Casimir bounds for Fe₃V as a centred triangle

Site 1 is V³⁺ (s = 1); sites 2, 3, 4 are Fe³⁺ (s = 5/2). H = Σ J Sᵢ·Sⱼ over 6 bonds (model values, cm⁻¹):
J = 20 on 1–2, 1–3, 1–4
J = 8 on 2–3, 2–4, 3–4
Bound E₀, the lowest of its 648 energies, by splitting H into solvable pieces.

Bounds are rounded outwards (lower ones down, upper ones up). Gaps come from the printed bounds.

If H is a sum of pieces, E₀ is at least the sum of their lowest eigenvalues. S(A) sums the spins on the sites A, so S(A)² = Σ s(s+1) + 2Σ Sᵢ·Sⱼ. Two such spins of sizes a and b, coupled to c (written a ⊗ b → c), have S(A)·S(B) = [c(c+1) − a(a+1) − b(b+1)]/2. Images are under the 6 symmetries generated by (3 4) and (2 3).

Minimizing each bond, E₀ ≥ −3×20×1×(5/2 + 1) − 3×8×(5/2)×(5/2 + 1) = −420. That would need S₂·S(1,3,4) = −3.5 − 2×8.75 = −21, below its minimum −17.5.

A star is a site with some of its neighbours. A linear program shares the couplings among stars:
  16 S₁·S(2,3,4) ≥ −16×1×(15/2 + 1) = −136
  4 S₂·S(1,3,4) ≥ −4×(5/2)×(6 + 1) = −70; likewise S₃·S(1,2,4) and S₄·S(1,2,3)
Pairs in several pieces get their full J: 16 + 4 = 20 on 1–2; 2×4 = 8 on 2–3 (and pairs equivalent by symmetry). So E₀ ≥ −136 − 3×70 = −346. No weights do better: ⟨Sᵢ·Sⱼ⟩ = −17/6 on 1–2, 1–3, 1–4; −22/3 on 2–3, 2–4, 3–4 obeys all such inequalities at this energy. But it makes S(1,2,3,4)² = 28.25 + 2×(−3×17/6 − 3×22/3) = −32.75, below its minimum 0.75.

Adding triangles and tetrahedra:
  12 S₁·S(2,3,4) ≥ −12×1×(15/2 + 1) = −102
  4 S(1,2,3,4)² ≥ 4×(1/2)×(3/2) = 3
Pairs in several pieces get their full J: 12 + 8 = 20 on 1–2. Subtract the squares' s(s+1) terms, 4×2 + 12×8.75 = 113. So E₀ ≥ −102 + 3 − 113 = −212. Bicliques such as S(1,2)·S(3,4) gain nothing.

S(A)², S(B)² and S(A)·S(B) commute, so mixed pieces are solvable too, bonded or not:
  20 S₁·S(2,3,4) + 4 S(2,3,4)² is least at 1 ⊗ 5/2 → 3/2: 20×(−3.5) + 4×8.75 = −35
Subtract the squares' s(s+1) terms, 12×8.75 = 105. So E₀ ≥ −35 − 105 = −140.

Any state's mean energy bounds E₀ from above. A collinear state with 2, 3 down frustrates 1–4, 2–3 and gives −4×50 + 2×50 = −100. In a coupled state Sᵢ acts as gᵢS(A) (projection theorem), with g = 1 at first. Joining A to B adds the energy K times the product S(A)·S(B), where K = Σ J gᵢgⱼ over the bonds between them:
  Align S(1,4) to 7/2: g = 2/7 for s = 1 and 5/7 for s = 5/2, inner bonds 20×2.5 = 50.
  Align S(2,3) to 5: g = 1/2, inner bonds 8×6.25 = 50.
  S(1,4) with S(2,3), 7/2 ⊗ 5 → 3/2: product (3.75 − 15.75 − 30)/2 = −21, K = 2×20×(2/7)×(1/2) + 2×8×(1/2)×(5/7) = 80/7, energy −240.
So E₀ ≤ 2×50 − 240 = −140, with S = 3/2.

method | certified E₀ | relative gap to −140.00
6 bonds | ≥ −420.00 | 200%
+ 16 stars | ≥ −346.00 | 147%
+ 5 triangles and tetrahedra | ≥ −212.00 | 51%
+ 3 bicliques | ≥ −212.00 | 51%
1 piece as above | ≥ −140.00 | 0
SDP, ⟨O†O⟩ ≥ 0 for O linear in the spins (2 moments, <0.1 s) | ≥ −155.01 | 11%
SDP, O quadratic (8 moments, <0.1 s) | ≥ −141.01 | 0.72%
collinear | ≤ −100.00 | 29%
coupled | ≤ −140.00 | 0

The bounds meet: E₀ = −140 cm⁻¹ exactly, and the coupled state minimizes every piece of the last split at once.